Two coupled potential curves

(a) A particle on the line with two internal states has H = −d²/dx² + [[V₁, C], [C, V₂]] (ħ²/2m = 1), with V₁ = x² + 4x, V₂ = 4x² + 1 and C = 2. Enclose its lowest energy E₀.
(b) As in (a), with C = 3.
(c) As in (a), with C = 5.

Bounds are rounded outwards (lower ones down, upper ones up). Gaps and percentages come from the rounded numbers as printed.

(a) Each channel obeys −d²/dx² ≥ W′ − W² with a W of its own. So with Uᵢ = Vᵢ + Wᵢ′ − Wᵢ², H ≥ E if U₁ > E and (U₁ − E)(U₂ − E) ≥ C² everywhere.

The uncoupled oscillators' W₁ = x + 2 and W₂ = 2x give the constants −3 and 3, so E₀ ≥ −√(3² + 4) = −√13 > −3.606.

Take W₁ = W₂ = 7x/8 + 13/8, and E = −17/5. Then
  U₁ − E = 15x²/64 + 37x/32 + 523/320 = (15/64)(x + 37/15)² + 5/24
  U₂ − E = 207x²/64 − 91x/32 + 843/320
  (U₁ − E)(U₂ − E) − C² = 3105x⁴/4096 + 3147x³/1024 + 26783x²/10240 − 8201x/5120 + 31289/102400 = (x − 1/5)²[(3105/4096)(x + 461/207)² + 2005/17664] + (1/16)(x − 3/2)² + 1/100
so E₀ ≥ −17/5 = −3.4.

Upper bound. Put exp(−a(x − bᵢ)²/2) in channel i, with overlap exp(−a(b₁ − b₂)²/4). For a = 1, b₁ = −11/6 and b₂ = −1, the channels' energies are 1/2 + 1/2 − 143/36 = −107/36 and 1/2 + 2 + 5 = 15/2, and their coupling is 2e^(−25/144). So E₀ ≤ 163/72 − √((377/72)² + 4e^(−25/72)) < −3.235.

So −3.400 ≤ E₀ ≤ −3.235, a gap of 17% of the height above the lower adiabatic curve's minimum (0.952). Numerically (uncertified) E₀ ≈ −3.2424. On the same scale the lower bounds −3.606 and −3.400 miss it by 38% and 17%, and the upper by 0.78%.

(b) The uncoupled oscillators' W₁ = x + 2 and W₂ = 2x give the constants −3 and 3, so E₀ ≥ −√(3² + 9) = −3√2 > −4.243.

Take W₁ = W₂ = 4x/5 + 7/5, and E = −93/25. Then
  U₁ − E = 9x²/25 + 44x/25 + 64/25 = (9/25)(x + 22/9)² + 92/225
  U₂ − E = 84x²/25 − 56x/25 + 89/25
  (U₁ − E)(U₂ − E) − C² = 756x⁴/625 + 3192x³/625 + 3713x²/625 + 332x/625 + 71/625 = (756/625)(x² + 19x/9 + 1/8)² + (464/1875)(x − 201/928)² + 19277/232000
so E₀ ≥ −93/25 = −3.72.

For a = 1, b₁ = −7/4 and b₂ = −1, the channels' energies are 1/2 + 1/2 − 63/16 = −47/16 and 1/2 + 2 + 5 = 15/2, and their coupling is 3e^(−9/64). So E₀ ≤ 73/32 − √((167/32)² + 9e^(−9/32)) < −3.552.

So −3.720 ≤ E₀ ≤ −3.552, a gap of 19% of the height above the lower adiabatic curve's minimum (0.891). Numerically (uncertified) E₀ ≈ −3.5578. On the same scale the lower bounds −4.243 and −3.720 miss it by 77% and 18%, and the upper by 0.65%.

(c) The uncoupled oscillators' W₁ = x + 2 and W₂ = 2x give the constants −3 and 3, so E₀ ≥ −√(3² + 25) = −√34 > −5.831.

Take W₁ = W₂ = 2x/3 + 5/6, and E = −29/6. Then
  U₁ − E = 5x²/9 + 26x/9 + 173/36 = (5/9)(x + 13/5)² + 21/20
  U₂ − E = 32x²/9 − 10x/9 + 209/36
  (U₁ − E)(U₂ − E) − C² = 160x⁴/81 + 782x³/81 + 1847x²/108 + 926x/81 + 3757/1296 = (x + 1/2)²[(160/81)(x + 311/160)² + 5353/4320] + (49/216)(x + 25/14)²
so E₀ ≥ −29/6 > −4.834.

For a = 1, b₁ = −7/5 and b₂ = −4/5, the channels' energies are 1/2 + 1/2 − 91/25 = −66/25 and 1/2 + 2 + 89/25 = 303/50, and their coupling is 5e^(−9/100). So E₀ ≤ 171/100 − √((87/20)² + 25e^(−9/50)) < −4.599.

So −4.834 ≤ E₀ ≤ −4.599, a gap of 29% of the height above the lower adiabatic curve's minimum (0.798). Numerically (uncertified) E₀ ≈ −4.6156. On the same scale the lower bounds −5.831 and −4.834 miss it by 152% and 27%, and the upper by 2.1%.